Ground-state bootstrap of coupled anharmonic modes

On the whole of ℝ², with ħ = 1, H = ½(p_x² + p_y²) + V and
  V = 0.5x² + x⁴ + 0.5y⁴ + 0.1x²y − x²y².
Bound the ground energy E₀ on both sides.

Bounds, including derived ones, are rounded outwards (lower ones down, upper ones up). Widths, growth factors and percentages come from the printed numbers, and keep two significant digits.

The ground state is invariant under x → −x. The partial derivatives of V are
  V_x = 4x³ − 2xy² + 0.2xy + x
  V_y = −2x²y + 2y³ + 0.1x²
Stationarity, ⟨[H, O]⟩ = 0, gives
  O = xp_x: ⟨p_x²⟩ = 4⟨x⁴⟩ − 2⟨x²y²⟩ + 0.2⟨x²y⟩ + ⟨x²⟩
  O = yp_y: ⟨p_y²⟩ = −2⟨x²y²⟩ + 2⟨y⁴⟩ + 0.1⟨x²y⟩
  O = p_y: −2⟨x²y⟩ + 2⟨y³⟩ + 0.1⟨x²⟩ = 0
So E₀ = ⟨ε⟩, with ε = 3x⁴ − 3x²y² + 1.5y⁴ + 0.25x²y + x².

Every state has ⟨O†O⟩ ≥ 0, and the ground state also has ⟨O†[H, O]⟩ ≥ 0, as O cannot lower its energy. For O = ∂_x + W, with a polynomial W, these are ⟨P⟩ ≥ 0 and ⟨N⟩ ≥ 0, where
  P = xV_x + W² − W_x, N = ½V_xx − 2WV_x + 0.5|∇W|², and likewise in the other variables.

From below:
  O = ∂_x + 1.2x: P₁ = 4x⁴ − 2x²y² + 0.2x²y + 2.44x² − 1.2
  O = ∂_y + 0.7y + 0.2x²: P₂ = 0.04x⁴ − 2x²y² + 2y⁴ + 0.38x²y + 0.49y² − 0.7
  ε − 0.5P₁ − 0.5P₂ = 0.98x⁴ − x²y² + 0.5y⁴ − 0.04x²y − 0.22x² − 0.245y² + 0.95
This equals 0.77 + Σ vᵀGv, where the positive pivots of G's Gaussian elimination show that it is a sum of squares:
  v = (y², x², 1), G = [0.5, −0.515, −0.1225; −0.515, 0.98, −0.12; −0.1225, −0.12, 0.18], pivots ≈ 0.50, 0.45, 0.015
  v = (xy, x), G = [0.03, −0.02; −0.02, 0.02], pivots ≈ 0.030, 0.0067
Hence E₀ ≥ 0.77.

From above:
  O = ∂_x + 2.9x: N₃ = −23.2x⁴ + 11.6x²y² − 1.16x²y + 0.2x² − y² + 0.1y + 4.705
  O = ∂_y + 2.5y: N₄ = 10x²y² − 10y⁴ − 0.5x²y − x² + 3y² + 3.125
  −ε − 0.2N₃ − 0.2N₄ − 0.1V_y = 1.64x⁴ − 1.32x²y² + 0.5y⁴ + 0.282x²y − 0.2y³ − 0.85x² − 0.4y² − 0.02y − 1.566
This equals −2.45 + vᵀGv:
  v = (y², x², y, 1), G = [0.5, −0.66, −0.1, −0.23; −0.66, 1.64, 0.141, −0.425; −0.1, 0.141, 0.06, −0.01; −0.23, −0.425, −0.01, 0.884], pivots ≈ 0.50, 0.77, 0.040, 0.031
Hence E₀ ≤ 2.45.

Give weight 1 to x and y and weight 2 to each momentum. Both conditions, for all O up to a total weight, and stationarity, for products of two such O, form a semidefinite program in the moments. Its least and greatest ⟨H⟩ bound E₀, and its duals are checked exactly. The width between the bounds is relative to the zero-point energy, E₀ − min V ≈ 1.22.

constraints | free moments | lower | upper | width | seconds
⟨V⟩ with position moments only | 8 | −0.0001 | none | — | 0.02
weight 2, without ⟨O†[H, O]⟩ ≥ 0 | 7 | 0.81 | none | — | 0.02
weight 2 (8 operators) | 10 | 0.81 | 2.24 | 1.2 | 0.04
weight 3 (16 operators) | 20 | 1.2193 | 1.283 | 0.052 | 0.08
weight 4 (30 operators) | 30 | 1.224665 | 1.2263 | 0.0013 | 0.2
weight 5 (50 operators) | 48 | 1.22474921 | 1.2247533 | 3.4×10⁻⁶ | 0.7
weight 6 (80 operators) | 65 | 1.22474967 | 1.22474971 | 3.3×10⁻⁸ | 2

Trial states give E₀ ≤ 1.2311 (Hartree product) and E₀ ≤ 1.22474968 (44 oscillator states a variable). The bootstrap's upper bound passes the first at weight 4.

With constraints left out at weight 4, each bound's distance from the opposite end of the best interval, [1.22474967, 1.22474968], grows by the factor in brackets:

restriction | lower | upper
no product of two momenta | 1.22427 (×5.7) | 1.2264 (×1.1)
no O above weight 2 mixes variables | 1.2179 (×81) | 1.256 (×20)
⟨O†O⟩ only without momenta | 0.85 (×4400) | 1.37 (×94)
no O of weight 4 acts on x | 1.2219 (×34) | 1.258 (×21)
no O of weight 4 acts on y | 1.2209 (×45) | 1.263 (×25)

The same constraints bound other means. The further columns are uncertified.

mean of | certified at weight 4 | a loose optimum at weight 2, without ⟨O†[H, O]⟩ ≥ 0 | Hartree product state
y | [−0.0236, −0.0211] | −0.013 | −0.019
x² | [0.2839, 0.2852] | 0.43 | 0.28
y² | [0.4102, 0.4134] | 0.69 | 0.41
x²y² | [0.1300, 0.1317] | 0.30 | 0.11
x⁴ | [0.22048, 0.22110] | 0.19 | 0.21
p_x² | [0.9032, 0.9047] | 0.58 | 0.91

The covariance of x² and y² is in [0.0120, 0.0153], so they are correlated. O = x − 0.05xy − 0.08x³ + 0.1xy² has zero mean, ⟨O[H, O]⟩ ≤ 0.4834 and ⟨O²⟩ ≥ 0.2774, so E₁ − E₀ ≤ 1.743 (diagonalization gives 1.194). A Gaussian with variances 0.27 and 0.38, centred at (0, −0.02), gives E₀ ≤ 1.2595, above the best upper bound by 2.8% of the zero-point energy.